Building the Kantorovich potential of three electrons on 9 sites of a simple cubic lattice

A finite lattice model has three electrons, at most one per site. The sites are A (1,2,0), B (0,1,1), C (1,1,1), D (0,2,1), E (1,2,1), F (1,0,2), G (1,1,2), H (1,2,2), J (1,2,3). The Coulomb pair energy 36/r is rounded to w = 36, 25, 21, 18, 16, 15, 13, 12 at squared distances r² = 1, 2, 3, 4, 5, 6, 8, 9. The mean occupations are ρ = A 0.1, B 0.35, C 0.55, D 0.35, E 0.5, F 0.1, G 0.5, H 0.45, J 0.1. A plan is a mixture of configurations (lists of occupied sites) with these means, and V is the least mean repulsion of any plan. No quantum state with these occupations has less.

The pair energies are
   B  C  D  E  F  G  H  J
A 21 25 25 36 13 16 18 12
B    36 36 25 21 25 21 15
C       25 36 25 36 25 16
D          36 15 21 25 16
E             16 25 36 18
F                36 18 16
G                   36 25
H                      36

Given any potential u on the sites, call a configuration's repulsion minus its sum of u its net energy. If c is the lowest of the 84 net energies, averaging gives V ≥ c + Σ u_i ρ_i. Start from u = 0. The lowest configuration is AFJ, so V ≥ c = 13 + 12 + 16 = 41.

If every lowest configuration has at most k electrons in a set S, but ρ(S) > k, raising u on S by δ gains δ(ρ(S) − k), until a fuller configuration ties. Each step scans many sets for an S with a large gain. It lists the configurations that are lowest, then one that ties with them soonest and its present net energy.
1. S = BCEGH has ρ = 2.35 but gets none from AFJ. ABJ has 1 there, at 48, so δ = 7. Now u = (0, 7, 7, 0, 7, 0, 7, 7, 0), c = 41, V ≥ 57.45.
2. S = BCDGH has ρ = 2.2 but gets at most 1 from ABJ, AFJ. ABH has 2 there, at 60 − 7 − 7 = 46, so δ = 5. Now u = (0, 12, 12, 5, 7, 0, 12, 12, 0), c = 36, V ≥ 63.45.
3. S = CEGH has ρ = 2 but gets at most 1 from ABH, ABJ, BFH. ACH has 2 there, at 68 − 12 − 12 = 44, so δ = 8. Now u = (0, 12, 20, 5, 15, 0, 20, 20, 0), c = 28, V ≥ 71.45.
4. S = CDEJ has ρ = 1.5 but gets at most 1 from ABH, ACH, BEG, BFH, CFH. CDH has 2 there, at 75 − 20 − 5 − 20 = 30, so δ = 2. Now u = (0, 12, 22, 7, 17, 0, 20, 20, 2), c = 26, V ≥ 72.45.
5. S = ACDEFG has ρ = 2.1 but gets 2 from ACH, BEG, CDH, CDJ, CFH. CDG has 3 there, at 82 − 22 − 7 − 20 = 33, so δ = 7. Now u = (7, 12, 29, 14, 24, 7, 27, 20, 2), c = 12, V ≥ 73.15.
6. S = CEGHJ has ρ = 2.1 but gets 2 from ACH, BEG, CDG, CDH, CDJ, CFH. CEJ has 3 there, at 70 − 29 − 24 − 2 = 15, so δ = 3. Now u = (7, 12, 32, 14, 27, 7, 30, 23, 5), c = 6, V ≥ 73.45.
7. S = ADEF has ρ = 1.05 but gets 1 from ACH, BEG, CDG, CDH, CDJ, CEJ, CFH, EGJ. ADG has 2 there, at 62 − 7 − 14 − 30 = 11, so δ = 5. Now u = (12, 12, 32, 19, 32, 12, 30, 23, 5), c = 1, V ≥ 73.7.

The lowest configurations can now be mixed into ρ, and such a plan attains the bound:
probability | configuration | repulsion | sum of u
0.35 | BEG | 25 + 25 + 25 = 75 | 74
0.25 | CDH | 25 + 25 + 25 = 75 | 74
0.1 | ACH | 25 + 18 + 25 = 68 | 67
0.1 | CFH | 25 + 25 + 18 = 68 | 67
0.05 | CDG | 25 + 36 + 21 = 82 | 81
0.05 | CEJ | 36 + 16 + 18 = 70 | 69
0.05 | DEG | 36 + 21 + 25 = 82 | 81
0.05 | EGJ | 25 + 18 + 25 = 68 | 67
Hence V = 0.35·75 + 0.25·75 + 0.1·68 + 0.1·68 + 0.05·82 + 0.05·70 + 0.05·82 + 0.05·68 = 73.7, which is 35.45 below the mean field, Σ_{i<j} w_ij ρ_i ρ_j ≈ 109.15. Relative to that 35.45, the gap was 92% initially, 29% after step 2, 3.5% after step 4 and 0.71% after step 6.

An error in the potential leaves the bound valid, at this price:
change | a lowest configuration | change in c | change in Σ u_i ρ_i | loss
u_C + 5 | ACH | −5 | 2.75 | 2.25
u_C − 5 | ADG | 0 | −2.75 | 2.75
u_G + 5 | ADG | −5 | 2.5 | 2.5
u_G − 5 | ACH | 0 | −2.5 | 2.5
u_B + 5 | BEG | −5 | 1.75 | 3.25
u_B − 5 | ACH | 0 | −1.75 | 1.75
u_A + 5 | ACH | −5 | 0.5 | 4.5
u_A − 5 | BEG | 0 | −0.5 | 0.5